Casimir bounds for spins 1/2 on an elongated hexagonal bipyramid

All 14 sites have spin s = 1/2. H = Σ J Sᵢ·Sⱼ over 30 bonds:
J = 1 on the path 1–2–…–6, the path 7–8–…–12, 1–6, 1–7, 1–13, 2–8, 2–13, 3–9, 3–13, 4–10, 4–13, 5–11, 5–13, 6–12, 6–13, 7–12, 7–14, 8–14, 9–14, 10–14, 11–14, 12–14
Bound E₀, the lowest of its 16,384 energies, by splitting H into solvable pieces.

Bounds are rounded outwards (lower ones down, upper ones up). Gaps, the slack and its shares come from the printed numbers.

If H is a sum of pieces, E₀ is at least the sum of their lowest eigenvalues. S(A) sums the spins on the sites A, so S(A)² = Σ s(s+1) + 2Σ Sᵢ·Sⱼ. Two such spins of sizes a and b, coupled to c (written a ⊗ b → c), have S(A)·S(B) = [c(c+1) − a(a+1) − b(b+1)]/2. Images are under the 24 symmetries generated by (1 2)(3 6)(4 5)(7 8)(9 12)(10 11), (1 6 5 4 3 2)(7 12 11 10 9 8) and (1 7)(2 8)(3 9)(4 10)(5 11)(6 12)(13 14).

Minimizing each bond, E₀ ≥ −30×(1/2)×(1/2 + 1) = −22.5. That would need S₁₃·S(1…6) = −6×0.75 = −4.5, below its minimum −2.

A star is a site with some of its neighbours. A linear program shares the couplings among stars:
  0.5 S₁₃·S(1…6) ≥ −0.5×(1/2)×(3 + 1) = −1; likewise S₁₄·S(7…12)
  0.5 S₁·S(2,6,7,13) ≥ −0.5×(1/2)×(2 + 1) = −0.75 [12 images]
Pairs in several pieces get their full J: 2×0.5 = 1 on 1–2, 1–7, 1–13 (and pairs equivalent by symmetry). So E₀ ≥ −2×1 − 12×0.75 = −11. No weights do better: ⟨Sᵢ·Sⱼ⟩ = −0.25 on 1–2; −2/3 on 1–7; −1/3 on 1–13 (and images) obeys all such inequalities at this energy. But it makes S(1,2,13)² = 2.25 + 2×(−0.25 − 2×1/3) = 5/12, below its minimum 0.75.

Adding triangles:
  0.25 S₁·S(2,7) ≥ −0.25×(1/2)×(1 + 1) = −0.25 [24 images]
  0.25 S(1,2,13)² ≥ 0.25×(1/2)×(3/2) = 0.1875 [12 images]
Pairs in several pieces get their full J: 0.5 + 2×0.25 = 1 on 1–2; 4×0.25 = 1 on 1–7; 2×0.5 = 1 on 1–13 (and pairs equivalent by symmetry). Subtract the squares' s(s+1) terms, 9×0.75 = 6.75. So E₀ ≥ −24×0.25 + 12×0.1875 − 6.75 = −10.5. Bicliques such as S(1,3)·S(2,13) gain nothing.

S(A)², S(B)² and S(A)·S(B) commute, so mixed pieces are solvable too, bonded or not:
  (21/100) S₁₃·S(1…6) + (13/500) S(1…6)² is least at 1/2 ⊗ 2 → 3/2: (21/100)×(−3/2) + (13/500)×6 = −159/1000 [2 images]
  −(3/100) S₁·S(2,3,8,12,14) + (1/200) S(2,3,8,12,14)² is least at 1/2 ⊗ 3/2 → 2: −(3/100)×(3/4) + (1/200)×(15/4) = −3/800 [24 images]
  −(1/100) S(1,2,3)·S(4,10,14) + (1/500) S(1,2,3)² + (1/200) S(4,10,14)² is least at 1/2 ⊗ 1/2 → 1: −(1/100)×(1/4) + (1/500)×(3/4) + (1/200)×(3/4) = 11/4000 [24 images]
  (12/25) S₁·S(2,6,7,13) + (3/50) S(2,6,7,13)² is least at 1/2 ⊗ 2 → 3/2: (12/25)×(−3/2) + (3/50)×6 = −9/25 [12 images]
  −(3/500) S₁·S(3,4,5,13) + (1/1000) S(3,4,5,13)² is least at 1/2 ⊗ 1 → 3/2: −(3/500)×(1/2) + (1/1000)×2 = −1/1000 [12 images]
  −(1/50) S(1,13)·S(7,8,12) + (1/200) S(1,13)² + (7/1000) S(7,8,12)² is least at 1 ⊗ 1/2 → 3/2: −(1/50)×(1/2) + (1/200)×2 + (7/1000)×(3/4) = 21/4000 [12 images]
  −(31/250) S₁·S₃ ≥ −(31/250)×(1/2)×(1/2) = −31/1000 [12 images]
  −(2/25) S₁·S₈ ≥ −(2/25)×(1/2)×(1/2) = −1/50 [12 images]
Pairs in several pieces get their full J: 2×12/25 + 13/250 + 2×7/500 + 2×1/100 + 4×1/250 + 2×1/500 − 2×1/100 − 2×3/100 = 1 on 1–2; 3/25 + 13/250 + 7/500 + 2×1/100 + 2×1/250 + 1/500 − 2×3/500 − 2×1/100 − 2×3/100 − 31/250 = 0 on 1–3; 13/250 − 2×3/500 − 4×1/100 = 0 on 1–4; 2×12/25 + 8×1/100 − 2×1/50 = 1 on 1–7; 2×3/25 + 2×1/100 − 2×1/100 − 2×1/50 − 4×3/100 − 2/25 = 0 on 1–8; 2×1/100 − 2×1/100 = 0 on 1–9; 4×1/100 − 4×1/100 = 0 on 1–10; 12/25 + 21/100 + 2×3/25 + 7×1/100 + 3×1/500 − 3/500 = 1 on 1–13; 3/25 + 6×1/100 − 6×1/100 − 3×1/50 − 2×3/100 = 0 on 1–14 (and pairs equivalent by symmetry). Subtract the squares' s(s+1) terms, (1179/250)×(3/4) = 3537/1000. So E₀ ≥ −2×159/1000 − 24×3/800 + 24×11/4000 − 12×9/25 − 12×1/1000 + 12×21/4000 − 12×31/1000 − 12×1/50 − 3537/1000 = −219/25.

Any state's mean energy bounds E₀ from above. A collinear state with 2, 4, 6, 7, 9, 11 down frustrates 1–13, 3–13, 5–13, 8–14, 10–14, 12–14 and gives −24×0.25 + 6×0.25 = −4.5. In a coupled state Sᵢ acts as gᵢS(A) (projection theorem), with g = 1 at first. Joining A to B adds the energy K times the product S(A)·S(B), where K = Σ J gᵢgⱼ over the bonds between them:
  Align S(1,5) to 1: g = 1/2.
  Align S(2,9) to 1: g = 1/2.
  Align S(3,10) to 1: g = 1/2.
  Align S(7,11) to 1: g = 1/2.
  S(7,11) with S₁₄, 1 ⊗ 1/2 → 1/2: product (0.75 − 2 − 0.75)/2 = −1, K = 2×1×(1/2) = 1, energy −1; g scales by (2 − 1)/0.75 = 4/3 and −1/3.
  S(2,9) with S₈, 1 ⊗ 1/2 → 1/2: product (0.75 − 2 − 0.75)/2 = −1, K = 2×1×(1/2) = 1, energy −1; g scales by (2 − 1)/0.75 = 4/3 and −1/3.
  S₆ with S(7,11,14), 1/2 ⊗ 1/2 → 1: product (2 − 0.75 − 0.75)/2 = 0.25, K = 0, energy 0; g scales by 1/2 and 1/2.
  S(2,8,9) with S(3,10), 1/2 ⊗ 1 → 1/2: product (0.75 − 0.75 − 2)/2 = −1, K = 3×1×(1/2)×(2/3) = 1, energy −1; g scales by (0.75 − 1)/0.75 = −1/3 and 4/3.
  S(1,5) with S₁₃, 1 ⊗ 1/2 → 1/2: product (0.75 − 2 − 0.75)/2 = −1, K = 2×1×(1/2) = 1, energy −1; g scales by (2 − 1)/0.75 = 4/3 and −1/3.
  S(2,3,8,9,10) with S₄, 1/2 ⊗ 1/2 → 0: product (0 − 0.75 − 0.75)/2 = −0.75, K = 2×1×(2/3) = 4/3, energy −1.
  S(1,5,13) with S₁₂, 1/2 ⊗ 1/2 → 1: product (2 − 0.75 − 0.75)/2 = 0.25, K = 0, energy 0; g scales by 1/2 and 1/2.
  S(1,5,12,13) with S(6,7,11,14), 1 ⊗ 1 → 0: product (0 − 2 − 2)/2 = −2, K = 4×1×(1/3)×(1/2) + 2×1×(1/3)×(1/3) + 1×(1/2)×(1/2) + 2×1×(−1/6)×(1/2) = 35/36, energy −35/18.
So E₀ ≤ −5×1 − 35/18 = −125/18, with S = 0.

method | certified E₀ | relative gap to −7.8227
30 bonds | ≥ −22.5000 | 188%
+ 246 stars | ≥ −11.0000 | 41%
+ 12 triangles | ≥ −10.5000 | 34%
+ 18 bicliques | ≥ −10.5000 | 34%
110 pieces as above | ≥ −8.7600 | 12%
best mixed pieces found on pairs, ≤ 6 connected sites, stars or bicliques (<0.1 s) | ≥ −8.7436 | 12%
SDP, ⟨O†O⟩ ≥ 0 for O linear in the spins (10 moments, <0.1 s) | ≥ −14.6251 | 87%
SDP, O quadratic (180 moments, 0.2 s) | ≥ −8.0616 | 3.1%
collinear | ≤ −4.5000 | 42%
coupled | ≤ −6.9444 | 11%
diagonalization (blocks ≤ 1001, 0.9 s) | −7.8228 to −7.8227 | 0

Uncertified ⟨Sᵢ·Sⱼ⟩, averaged over images, in the ground state (coupled state in brackets): −0.282 (−0.250) on 1–2, −0.460 (−0.380) on 1–7, −0.140 (−0.139) on 1–13. The last split's slack, −7.8227 + 8.76 = 0.9373, divides among its pieces by how far their means in that state (from unrounded correlations) exceed their minima:
piece | mean | minimum | share with images
−0.03 S₁·S(2,3,8,12,14) + 0.005 S(2,3,8,12,14)² | 0.0044 | −3/800 | 21%
0.48 S₁·S(2,6,7,13) + 0.06 S(2,6,7,13)² | −0.3455 | −0.36 | 19%
−0.124 S₁·S₃ | −0.0184 | −0.031 | 16%
−0.01 S(1,2,3)·S(4,10,14) + 0.002 S(1,2,3)² + 0.005 S(4,10,14)² | 0.0077 | 11/4000 | 13%
−0.02 S(1,13)·S(7,8,12) + 0.005 S(1,13)² + 0.007 S(7,8,12)² | 0.0137 | 21/4000 | 11%
0.21 S₁₃·S(1…6) + 0.026 S(1…6)² | −0.113 | −0.159 | 10%
−0.08 S₁·S₈ | −0.0130 | −0.02 | 9%
−0.006 S₁·S(3,4,5,13) + 0.001 S(3,4,5,13)² | 0.0009 | −0.001 | 2%
Rounding makes the shares total 101%.

Diagonalization finds S = 0 for the ground state. It puts other total spins, led by 1, above −7.3146, so at least 0.5081 higher.